Entropy of the six-colouring problem on the stacked Shastry–Sutherland lattice

The infinite stacked Shastry–Sutherland lattice has sites A, B, C and D in each cell (x,y,z). The bonds are A–A(0,0,1), A–B, A–B(1,0,0), A–C, A–C(0,−1,0), A–D(1,−1,0), B–B(0,0,1), B–C, B–D, B–D(0,−1,0), C–C(0,0,1), C–D, C–D(1,0,0), D–D(0,0,1) and their translates, where a bare letter means cell 0. Each site has one of the colours a, b, c, d, e, f, and δᵢⱼ is 1 for equal colours and 0 otherwise. The Boltzmann weight has a factor (1 − δᵢⱼ) for each bond. Z sums these weights on a box of N sites with free boundaries. Bound p = lim (ln Z)/N, the entropy per site.

Bounds are rounded outwards (lower ones down, upper ones up), and the gaps between them come from the printed numbers.

Label sublattices by y + z mod 3, and give the states a, b, c, d, e, f independent probabilities (1/2, 1/2, 0, 0, 0, 0) on A₀, B₂, C₁ and D₀; (0, 0, 1/2, 0, 0, 1/2) on A₁, B₀, C₂ and D₁; (0, 0, 0, 1/2, 1/2, 0) on A₂, B₁, C₀ and D₂, which breaks no exclusion. No state has an entropy above p, so p ≥ 0.6931.

Order the sites by z, then y, then x, then letter, and write the weight as a product of one factor W per site, which depends on that site and on a few earlier ones, its shield. Summing over the last site turns its W into a number R(shield), and so on backwards, so each site multiplies Z by between min R and max R. Moving a positive factor from some sites in one W to their translates in another leaves p unchanged, and can make R more even. Each site is numbered 0, and its shield 1, 2, … is the first k of its list, but always includes those before the semicolon, with which it interacts.
A: D(1,−1,0), C(0,−1,0), A(0,0,−1); D(0,−1,0), C(0,0,−1), A(−1,0,0), B(0,0,−1), B(1,0,−1), C(−1,0,0)
B: A, A(−1,0,0), D(0,−1,0), B(0,0,−1); C(−1,0,0), C(0,0,−1), D(0,0,−1), A(0,1,−1), B(0,1,−1)
C: B, A, C(0,0,−1); C(−1,0,0), A(0,1,−1), D(1,0,−1), D(0,0,−1), B(0,1,−1), B(1,1,−1)
D: C, B, C(−1,0,0), D(0,0,−1); B(0,1,−1), A(−1,1,−1), D(−1,0,0), D(0,1,−1), C(−1,1,−1)
Shield states are listed up to permuting the colours. States that break an exclusion within the shield cannot occur, and are left out.

With nothing moved, only the sites that interact with site 0 matter.
A: With the exclusion already obeyed on 1–2, W = (1 − δ₀₁)(1 − δ₀₂)(1 − δ₀₃), so R(aba) = R(abb) = 4, R(abc) = 3.
B: With the exclusion already obeyed on 2–3, W = (1 − δ₀₁)(1 − δ₀₂)(1 − δ₀₃)(1 − δ₀₄), so R(aaba) = R(aabb) = R(abaa) = R(abab) = 4, R(abcd) = 2, and otherwise R = 3.
C: With the exclusion already obeyed on 1–2, W = (1 − δ₀₁)(1 − δ₀₂)(1 − δ₀₃), so R(aba) = R(abb) = 4, R(abc) = 3.
D: With the exclusion already obeyed on 1–2, W = (1 − δ₀₁)(1 − δ₀₂)(1 − δ₀₃)(1 − δ₀₄), so R(abaa) = R(abab) = R(abba) = R(abbb) = 4, R(abcd) = 2, and otherwise R = 3.
Hence 3 × 2 × 3 × 2 ≤ e^(4p) ≤ 4 × 4 × 4 × 4, and 0.895 ≤ p ≤ 1.387.

At k = 5, move factors from 2,3 of D to 0,5 of B and 1,3 of D to 0,4 of C.
A: With the exclusion already obeyed on 1–2, 2–4 and 3–5, W = (1 − δ₀₁)(1 − δ₀₂)(1 − δ₀₃), so R(abcaa) = R(abcab) = R(abcad) = R(abcca) = R(abccb) = R(abccd) = R(abcda) = R(abcdb) = R(abcdd) = R(abcde) = 3, and otherwise R = 4.
B: With the exclusion already obeyed on 2–3 and 2–5, W = (1 − δ₀₁)(1 − δ₀₂)(1 − δ₀₃)(1 − δ₀₄) · (4/3)^δ₀₅, so R(aabab) = R(aabbb) = R(abaaa) = R(ababa) = 4, R(aabac) = R(aabbc) = R(abaac) = R(ababc) = 4/3 + 3 = 13/3, R(aabcd) = R(abacd) = R(abcad) = R(abcbd) = R(abccd) = 4/3 + 2 = 10/3, R(abcda) = R(abcdc) = R(abcdd) = 2, R(abcde) = 4/3 + 1 = 7/3, and otherwise R = 3.
C: With the exclusion already obeyed on 1–2 and 3–5, W = (1 − δ₀₁)(1 − δ₀₂)(1 − δ₀₃) · (4/3)^δ₀₄, so R(abaab) = R(abaac) = R(ababb) = R(ababc) = R(abbaa) = R(abbac) = R(abbba) = R(abbbc) = 4, R(abacb) = R(abacc) = R(abacd) = R(abbca) = R(abbcc) = R(abbcd) = 4/3 + 3 = 13/3, R(abcda) = R(abcdb) = R(abcdd) = R(abcde) = 4/3 + 2 = 10/3, and otherwise R = 3.
D: With the exclusion already obeyed on 1–2 and 4–5, W = (1 − δ₀₁)(1 − δ₀₂)(1 − δ₀₃)(1 − δ₀₄) · (3/4)^(δ₁₃ + δ₂₃), so R(abaca) = R(abacb) = R(abacd) = R(abbca) = R(abbcb) = R(abbcd) = 3×3/4 = 9/4, R(abcda) = R(abcdb) = R(abcdc) = R(abcde) = 2, and otherwise R = 3.
Hence 3 × 2 × 3 × 2 ≤ e^(4p) ≤ 4 × 13/3 × 13/3 × 3, and 0.895 ≤ p ≤ 1.355.

Next, arbitrary moved factors are optimized for each side separately, the lower one by a local search. The upper bound is then the Markov entropy decomposition, which replaces the entropy per site by that of a site given its shield. Gaps are relative to Δ ≈ 1.10, the midpoint of the best bounds.
k | shield states | p ≥ | p ≤ | gap/Δ | time
3 | 26 | 0.895 | 1.387 | 45% | 0.06 s
4 | 37 | 0.895 | 1.387 | 45% | 0.07 s
5 | 101 | 0.895 | 1.349 | 41% | 0.1 s
6 | 274 | 0.895 | 1.255 | 33% | 0.1 s
7 | 889 | 0.934 | 1.226 | 27% | 0.2 s
8 | 3,599 | 0.974 | 1.202 | 21% | 1 s
9 | 13,897 | 0.994 | 1.201 | 19% | 6 s

The Bethe approximation, 1.1536, is not excluded by the bounds. At k = 6, the upper bound is 1.387 with nothing moved, no better with one-site factors, 1.259 with pairs, 1.256 with triples and 1.255 with four-site factors, as with all factors.